Weighted cluster bounds for the extended Hubbard model on the chain of corner-sharing tetrahedra at n = 1

Spin-½ electrons move on an infinite one-dimensional lattice with sites A, B and C in each cell. Each cell's bonds, with the far end's cell offset in brackets, are of three types:
  α: A–B, A–C, B–A(1), C–A(1)
  β: B–C
  γ: A–A(1)
Coordination numbers are 6 for A, and 3 for B and C.

  H = Σ_bonds [−t T_ij + V q_i q_j] + Σ_sites (U/2) q_i²,

with T_ij = Σ_σ (c†_iσ c_jσ + h.c.) and q_i = n_i − 1. Here t = 1, V = −0.5 and U = 8. There is n = 1 electron per site, and e is the ground-state energy per site. How well do clusters of 2 to 8 sites bound e from below?

Bounds are rounded outwards (lower ones down, upper ones up), and levels are rounded down unless marked “about”; a tiny safety margin can shift even round values. Unless stated otherwise, gaps and percentages come from the printed numbers.

Single bonds. Sharing each site's terms equally among its bonds writes H as a sum of two-site operators h.
  α, 4 per cell (1 = A, 2 = B): h = −T_12 − 0.5 q_1 q_2 + (2/3) q_1² + (4/3) q_2². With N = 0 to 4 electrons the lowest levels are 1.5, 1 − (1/3)√10 ≥ −0.0541, 1.25 − 0.25√89 ≥ −1.1085, 1 − (1/3)√10 ≥ −0.0541 and 1.5.
  β, 1 per cell (1 = B, 2 = C): h = −T_12 − 0.5 q_1 q_2 + (4/3)(q_1² + q_2²). The levels are 13/6, 1/3, 19/12 − (1/12)√937 ≥ −0.9676, 1/3 and 13/6.
  γ, 1 per cell (1 = A, 2 = A): h = −T_12 − 0.5 q_1 q_2 + (2/3)(q_1² + q_2²). The levels are 5/6, −1/3, 11/12 − (1/12)√697 ≥ −1.2834, −1/3 and 5/6.
The minima add, so e ≥ [4 × (−1.1085) − 0.9676 − 1.2834]/3 ≥ −2.2284.

Upper bounds come from trial states. Uncorrelated sites, filled at random so as to minimize just the on-site terms, have energy 0. A Hartree–Fock state (local spins up to 0.47, a net spin of 0.17 per site) gives e ≤ −0.3059. Matrix-product states of bond dimension 16, 40 and 100 give e ≤ −0.3849, −0.3889 and −0.3894. A gap is the distance from a lower bound to −0.3894, relative to the energy 0.3894 gained over the uncorrelated sites.

Anderson's clusters. Averaging a ground state over the lattice's symmetries keeps its energy and gives equivalent terms equal means. The equivalent sites are B ~ C. So if a cluster operator h has the same total coefficient, for each type of term, as one cell of H − μ Σ q_i, then 3e = ⟨h⟩, which is at least the lowest level λ of h over all sectors of particle number and Sᶻ. Each bound has its own best μ, and a cluster's means refer to a mixture of the lowest states of h with the right density. Several clusters (I, II, …) may share h, and then their λ add. In equal sharing, each of them counts once for every symmetric copy that it has per cell. The table gives the lower bound on e when each total is shared equally, and when the shares are optimized. Sites are named by position, so B1 is site B of cell 1.
row | sites | shape | bonds | largest sector | equal weights | optimized | gap | seconds
(a) | A0 B0 C0; A0 B0 A1 | triangle; triangle | 2α 1β; 2α 1γ | 9 | −0.8423 | −0.7796 | 100% | 0.1
(b) | A0 B0 C0 A1 | complete graph | 4α 1β 1γ | 36 | −0.5345 | −0.5345 | 37% | <0.1
(c) | A0 B0 C0 A1 B1 | four triangles, one dangling site | 5α 1β 1γ | 100 | −0.6250 | −0.5272 | 35% | 0.2
(d) | A0 B0 C0 A1 B1 C1 | five triangles | 6α 2β 1γ | 400 | −0.5645 | −0.5193 | 33% | 0.4
(e) | A0 B0 C0 A1 B1 C1 A2 | eight triangles | 8α 2β 2γ | 1225 | −0.4551 | −0.4174 | 7.2% | 1
(f) | A0 B0 C0 A1 B1 C1 A2 B2 | eight triangles, one dangling site | 9α 2β 2γ | 4900 | −0.5287 | −0.4171 | 7.1% | 7
With equal weights (c), (d) and (f) each lose to some smaller cluster. Optimized, (e) with 7 sites beats every equal-weight row.

Number the sites as listed, from 1. Row (a) has bonds α 12 13, β 23 in I and α 12 23, γ 13 in II. Its optimized weights, at μ = 0.46, round to
  h on I = −1.89(T_12 + T_13)/2 − T_23 + 0.39 q_1² + 4.35(q_2² + q_3²)/2 − 3.36(q_1 q_2 + q_1 q_3)/2 − 0.5 q_2 q_3 − 0.49 q_1 − 1.01(q_2 + q_3)/2.
  h on II = −2.11(T_12 + T_23)/2 − T_13 + 3.61(q_1² + q_3²)/2 + 3.65 q_2² + 1.36(q_1 q_2 + q_2 q_3)/2 − 0.5 q_1 q_3 + 0.03(q_1 + q_3)/2 + 0.09 q_2.
With 0, 1, 2, … electrons the lowest levels are about 2.38, 0.47, −1.103, −1.105, −1.106, −1.110, −0.62 on I; 8.00, 2.27, −0.98, −1.236, 0.19, 2.65, 8.24 on II. The proved minima give e ≥ [−1.1101 − 1.2362]/3 = −0.7821. A separate certificate, not shown, has less rounded coefficients, and its own minima over all particle numbers give −0.7796.

Row (c) has bonds α 12 13 24 34 45, β 23, γ 14. Its optimized weights, at μ = −0.06, round to
  h = −1.95(T_12 + T_13)/2 − 1.97(T_24 + T_34)/2 − 0.08 T_45 − T_23 − T_14 + 0.84 q_1² + 3.16 q_4² + 7.92(q_2² + q_3²)/2 + 0.08 q_5² − 4.13(q_1 q_2 + q_1 q_3)/2 + 0.32(q_2 q_4 + q_3 q_4)/2 + 1.81 q_4 q_5 − 0.5 q_2 q_3 − 0.5 q_1 q_4 + 0.01 q_1 + 0.05 q_4 + 0.1(q_2 + q_3)/2 + 0.02 q_5.
The levels are about 8.82, 3.17, −0.47, −1.14, −1.579, −1.582, −1.581, −0.41, 1.38, 3.88, 9.18. The proved minimum gives e ≥ −1.5817/3 ≥ −0.5273. A separate certificate with less rounded coefficients gives −0.5272.

Row (d) has bonds α 12 13 24 34 45 46, β 23 56, γ 14. Its optimized weights, at μ = 0.1, round to
  h = −1.87(T_12 + T_13)/2 − 1.93(T_24 + T_34)/2 − 0.2(T_45 + T_46)/2 − T_23 − T_14 + 0.95 q_1² + 3.05 q_4² + 7.78(q_2² + q_3²)/2 + 0.22(q_5² + q_6²)/2 − 4.12(q_1 q_2 + q_1 q_3)/2 − 0.82(q_2 q_4 + q_3 q_4)/2 + 2.94(q_4 q_5 + q_4 q_6)/2 − 0.72 q_2 q_3 + 0.22 q_5 q_6 − 0.5 q_1 q_4 − 0.07 q_1 − 0.03 q_4 − 0.31(q_2 + q_3)/2 + 0.11(q_5 + q_6)/2.
The levels are about 9.30, 3.82, 0.26, −0.69, −1.43, −1.550, −1.559, −1.545, −1.29, 0.0009, 1.68, 3.66, 8.70. The proved minimum gives e ≥ −1.5595/3 ≥ −0.5199. A separate certificate with less rounded coefficients gives −0.5193.

Row (e) has bonds α 12 13 24 34 45 46 57 67, β 23 56, γ 14 47. In its certificate, at μ = 0.63, h is the sum over rows of the coefficient times the average of the operators.
operators | equal share | mean at equal shares (uncertified) | optimized coefficient, rounded
T_ij on α bonds, total −4:
  T_12, T_13, T_57, T_67 | 1/2 | 0.45 | −1.79
  T_24, T_34, T_45, T_46 | 1/2 | 0.32 | −2.21
q_i² on A, total 4:
  q_1², q_7² | 2/3 | 0.10 | 0.55
  q_4² | 1/3 | 0.15 | 3.45
q_i q_j on α bonds, total −2:
  q_1 q_2, q_1 q_3, q_5 q_7, q_6 q_7 | 1/2 | −0.03 | −5.2
  q_2 q_4, q_3 q_4, q_4 q_5, q_4 q_6 | 1/2 | −0.02 | 3.2
q_i on A, total −0.63:
  q_1, q_7 | 2/3 | −0.005 | −0.42
  q_4 | 1/3 | 0.01 | −0.21
The terms that leave no choice add −(T_23 + T_56)/2 − (T_14 + T_47)/2 + 8(q_2² + q_3² + q_5² + q_6²)/4 − 0.5(q_2 q_3 + q_5 q_6)/2 − 0.5(q_1 q_4 + q_4 q_7)/2 − 1.26(q_2 + q_3 + q_5 + q_6)/4.
The levels are about 10.89, 4.18, 1.68, 0.47, −0.54, −0.77, −1.07, −1.253, −1.255, −1.17, −1.06, −0.46, −0.01, 0.92, 7.11. The proved minimum gives e ≥ −1.2550/3 ≥ −0.4184. A separate certificate with less rounded coefficients gives −0.4174. Equal weights let ⟨T_12⟩ exceed ⟨T_24⟩ by 0.13, and the optimum brings both to about 0.24.

Reweighting (e) gains 0.0377, or 57% of its gap at equal weights. By the unrounded bounds of separate runs, reweighting only q_i² gives 13% of that gain, only T_ij gives 7%, only q_i q_j gives 6% and only q_i gives under 1%. Reweighting all but q_i² gives 7%, all but T_ij gives 92%, all but q_i q_j gives 90% and all but q_i gives over 99%.

The gap 0.0280 of (e) splits among the terms of H by the difference of their uncertified means:
term | coefficient per site | mean in the bound | in the best trial state | part of the gap
T_ij on α bonds | −4/3 | 0.2429 | 0.2096 | 0.0444
T_ij on β bonds | −1/3 | 0.6701 | 0.7796 | −0.0365
T_ij on γ bonds | −1/3 | 0.6907 | 0.5477 | 0.0477
q_i² on A | 4/3 | 0.1230 | 0.1020 | −0.0280
q_i² on B and C | 8/3 | 0.0660 | 0.0668 | 0.0021
q_i q_j on α bonds | −2/3 | −0.0127 | −0.0111 | −0.0011
q_i q_j on β bonds | −1/6 | −0.0339 | −0.0403 | 0.0011
q_i q_j on γ bonds | −1/6 | −0.0362 | −0.0258 | −0.0017

Result: −0.4171 ≤ e ≤ −0.3894, a gap of 7.1%. The lower bound comes from row (f), by a separate certificate that is not shown. The best mean-field energy found, −0.3059, is too high by 0.0835 to 0.1112.